Bose–Hubbard model on the two-leg ladder at fixed chemical potential: moment bootstrap

Each site of the infinite two-leg ladder holds any number of bosons, n = b†b. A site has 2 leg bonds and 1 rung bond.
H = −Σ_leg (b_i†b_j + h.c.) − 2 Σ_rung (b_i†b_j + h.c.) + 8 Σ n_i(n_i − 1) − 6 Σ n_i.
Bound e, the lowest energy per site over all particle numbers.

Bounds and proved ranges are rounded outwards (lower ends down, upper ends up). Gaps come from the rounded bounds.

For a first lower bound, dropping (b_i − b_j)†(b_i − b_j) ≥ 0 from every bond leaves 8n(n − 1) − 10n on each site. For n = 0, 1, 2, … this convex function starts 0, −10, −4, 18, so e ≥ −10.

Trial states give the upper bounds −6.331 from a mean-field product with ⟨n⟩ = 1.00 and |⟨b⟩| = 0.67; −6.650 from a product of clusters of 4 sites; −6.574, −6.783, −6.817 and −6.819 from matrix-product states of bond dimension 2, 4, 8 and 12.

The bootstrap works with the moments of a large periodic lattice's ground state, which stays a ground state when averaged over the space group, complex conjugation and the global phase. Let 1 be a neighbour of site 0 across a leg bond and 2 be a neighbour across a rung bond, and average over the choices. Then
e = −6⟨n⟩ + 8⟨b†²b²⟩ − 2⟨b₀†b₁⟩ − 2⟨b₀†b₂⟩.
Minimizing this under constraints that the ground state obeys gives a lower bound. For any operators O, the matrix ⟨O†O′⟩ is positive (positivity), and ⟨[H, O]⟩ = 0 (stationarity). As no O can lower the energy, the matrix G(O, O′) = ½⟨O†[H, O′] + O′†[H, O]⟩ is positive too (stability). For example,
G(b, b) = 6⟨n⟩ − 16⟨b†²b²⟩ + 2⟨b₀†b₁⟩ + 2⟨b₀†b₂⟩
G(b†, b†) = −6 + 26⟨n⟩ + 16⟨b†²b²⟩ − 2⟨b₀†b₁⟩ − 2⟨b₀†b₂⟩
G(n, n) = 2⟨b₀†b₁⟩ + 2⟨b₀†b₂⟩
G(b², b²) = −4⟨b†²b²⟩ − 32⟨b†³b³⟩ + 4⟨b₀†²b₀b₁⟩ + 4⟨b₀†²b₀b₂⟩
G(b†b², b†b²) = −10⟨b†²b²⟩ − 42⟨b†³b³⟩ − 16⟨b†⁴b⁴⟩ + 4⟨b₀†²b₀b₁⟩ + 4⟨b₀†²b₀b₂⟩ + 2⟨b₀†³b₀²b₁⟩ + 2⟨b₀†³b₀²b₂⟩
G(b†², b†²) = 8 + 208⟨n⟩ + 196⟨b†²b²⟩ + 32⟨b†³b³⟩ − 8⟨b₀†b₁⟩ − 8⟨b₀†b₂⟩ − 4⟨b₀†²b₀b₁⟩ − 4⟨b₀†²b₀b₂⟩
G(b, b†b²) = −10⟨b†²b²⟩ − 16⟨b†³b³⟩ + 2⟨b₀†²b₀b₁⟩ + 2⟨b₀†²b₀b₂⟩

The first rung is positivity for the operators 1, b₀², b₀³, and b, b† and n on site 0 and its 3 neighbours. Later rungs add stationarity and stability, which grow with the moments in use, and these groups of operators with their adjoints (not counting any that the first rung has):
hops (6 operators): b_i†b_j, n_j on bonds at site 0
far (48 operators): b within seven steps
two-step (14 operators): b_i†b_k for two-step paths that contain site 0
cubics (32 operators): b_i, n_i b_i, n_i b_j, b_i†b_j² on the hops' bonds
pairs (13 operators): b_i², b_i b_j there
quartics (19 operators): b_i†²b_i², b_i†²b_i b_j, n_i n_j there
integers: ⟨O†(n₀ − m)(n₀ − m − 1)O′⟩ is positive, for m = 0…3 and O of degree 2 or less
Each dual certificate is checked in interval arithmetic. Its residual is controlled by a priori bounds ⟨b†ᵏbᵏ⟩ ≤ 1.7, 1.1, 0.41, 0.25, … for k = 1, 2, …, which follow from G(bᵏ, bᵏ) ≥ 0.

Each row keeps the earlier constraints. Where there was a choice, the first column shows the gap that each candidate would leave, and the best was taken. Gaps to −6.819 are relative to the size of the best trial state's hopping energy, which is 1.76.
gap if added | added | moments | largest matrix | e ≥ | gap | seconds (other candidates excluded)
– | first rung | 11 | 5 | −10.126 | 188% | 0.02
– | stationarity and stability | 17 | 5 | −10.126 | 188% | 0.02
hops 30%, far 188%, two-step 119%, cubics 35%, pairs 188%, quartics 159%, integers 181% | hops | 67 | 11 | −7.348 | 30% | 0.04
far 30%, two-step 21%, cubics 21%, pairs 26%, quartics 17%, integers 30% | quartics | 157 | 30 | −7.120 | 17% | 0.09
far 17%, two-step 12%, cubics 15%, pairs 17%, integers 15% | two-step | 262 | 44 | −7.028 | 12% | 0.2
far 12%, cubics 8.5%, pairs 10%, integers 10% | cubics | 406 | 44 | −6.968 | 8.5% | 0.5
far 4.4%, pairs 8.2%, integers 8.0% | far | 887 | 44 | −6.896 | 4.4% | 3
pairs 4.0%, integers 3.9% | integers | 895 | 44 | −6.887 | 3.9% | 3
– | pairs | 895 | 44 | −6.887 | 3.9% | 3
The last rung has 133 stationarity equations. Its gap is 22% without stability, 9.4% without cubics, 8.3% without hops, 8.0% without far, 7.7% without quartics, 6.4% without two-step, 4.1% without stationarity, 4.0% without integers and still 3.9% without pairs.

Some optimal moments of the first and last rungs follow. They are uncertified, and quantities at an optimum use their unrounded values. Extremizing a moment on the last rung, with the energy held below the best trial state's, proves a range for it. A dash marks a first-rung moment that isn't in e.
moment | first rung | last rung | proved range
⟨n⟩ | 1.12 | 1.01 | 0.95 to 1.08
⟨b†²b²⟩ | 0.14 | 0.15 | 0.09 to 0.25
⟨b₀†b₁⟩ | 1.12 | 0.44 | 0.30 to 0.57
⟨b₀†b₂⟩ | 1.12 | 0.57 | 0.47 to 0.66
⟨n₀n₁⟩ | – | 0.99 | 0.87 to 1.12
⟨b†³b³⟩ | – | 0.0048 | 0.0009 to 0.0099
At the last optimum, G(b, b†b²)² ≤ G(b, b) G(b†b², b†b²) reads 0.424² ≤ 5.68 × 0.685. The bounds leave open whether the density is exactly 1. In all, −6.887 ≤ e ≤ −6.819. Fitted to the last rung's moments, the operator A ≈ b₀ + 4.4n₀b₀ − 0.62 Σ_leg b_j − 1.14 Σ_rung b_j + 0.014n₀ Σ_leg b_j + 0.021n₀ Σ_rung b_j − 0.59 Σ_leg n_j b_j − 0.52 Σ_rung n_j b_j has ⟨A†A⟩ = 0.012 before rounding, against 1.0 for its first term alone, so its square is a nearly tight constraint.

With stationarity, stability, hops, quartics and two-step added, at other chemical potentials:
coefficient of Σ n | e ≥ | trial state's e | ⟨n⟩
2 | −0.565 | −0.465 | 0.26 to 0.58
−2 | −3.30 | −2.97 | 0.62 to 1.00
−10 | −11.33 | −11.04 | 1.00 to 1.41
−14 | −16.81 | −16.41 | 1.27 to 1.73